21 spin-polarized electrons in a two-dimensional parabolic dot

N = 21 spin-polarized electrons have H = Σ½(pᵢ² + rᵢ²) + ΣV(rᵢⱼ) on ℝ², in oscillator units, with V = 0.5/r for each of 210 pair distances r. The ratio of the oscillator length to the effective Bohr radius is thus 0.5. E is the ground-state energy.

Bounds are rounded outwards (lower ones down, upper ones up). Gaps come from the printed numbers.

Filling shells gives 1 × 1 + 2 × 2 + 3 × 3 + 4 × 4 + 5 × 5 + 6 × 6 = 91 for V = 0, of which 90 is internal. Keeping fractions x of the internal kinetic energy and y of the trap leaves 90√(xy).

Tangent: convexity in r² gives 1/r ≥ 3/(2 × 3.3) − r²/(2 × 3.3³). Over 210 pairs that uses 21 × 0.5/3.3³ = 0.29218 of the trap, so E ≥ 1 + 90√0.70782 + 157.5/3.3, at least 124.44.

Pairs: give them 0.02 of the kinetic energy and 0.32 of the trap, as 0.04p²/21 + 0.32r²/42 + 0.5/r each. Its levels are certified to be at least 0.2410 in odd states. So E ≥ 1 + 90√(0.98 × 0.68) + 210 × 0.2410 ≥ 125.07. Giving them everything, as Hall and Post do, yields 94.47.

Onsager: centre a countercharge 21 on the centre of mass, ρ = 0, with surface density ∝ √(4.2² − ρ²). In the plane its potential is at least 15.75π(1 − ρ²/35.28)/4.2, and its self-energy is 132.3π/4.2. Spreading each electron on a sphere of radius 4.2/√63 costs at most √63/4.2. As field energy is positive, ΣV + 0.33393 × ½Σρᵢ² ≥ 0.5 × (148.440 − 39.686) up to rounding, so E ≥ 1 + 90√0.66607 + 54.377, at least 128.82.

From above, take the closed-shell determinant at internal frequency Ω. By relative quanta q, with 1/r in units of √(πΩ/2):
q | pairs | ⟨1/r⟩ | product
1 | 8337/128 | 1/2 | 32.566
3 | 2121/32 | 3/8 | 24.855
5 | 3003/64 | 5/16 | 14.663
7 | 777/32 | 35/128 | 6.639
9 | 945/128 | 63/256 | 1.817
The sum is 80.540, so the energy is 1 + 45(Ω + 1/Ω) + 50.471√Ω, and Ω = 0.78 gives E ≤ 138.37.

Relative to the shift 138.37 − 91, the gaps are 29% for the tangent, 28% for pairs and 20% for Onsager, so 128.82 ≤ E ≤ 138.37.

For other N:
N | free | tangent point | tangent bound | radius | Onsager | Ω | upper
10 | 30 | 2.75 | 38.54 | 3.7 | 38.10 | 0.83 | 41.59
20 | 85 | 3.25 | 115.56 | 4.2 | 119.24 | 0.79 | 128.22
22 | 98 | 3.3 | 134.30 | 4.25 | 139.41 | 0.78 | 149.59
42 | 258 | 3.95 | 373.15 | 4.95 | 403.02 | 0.74 | 426.60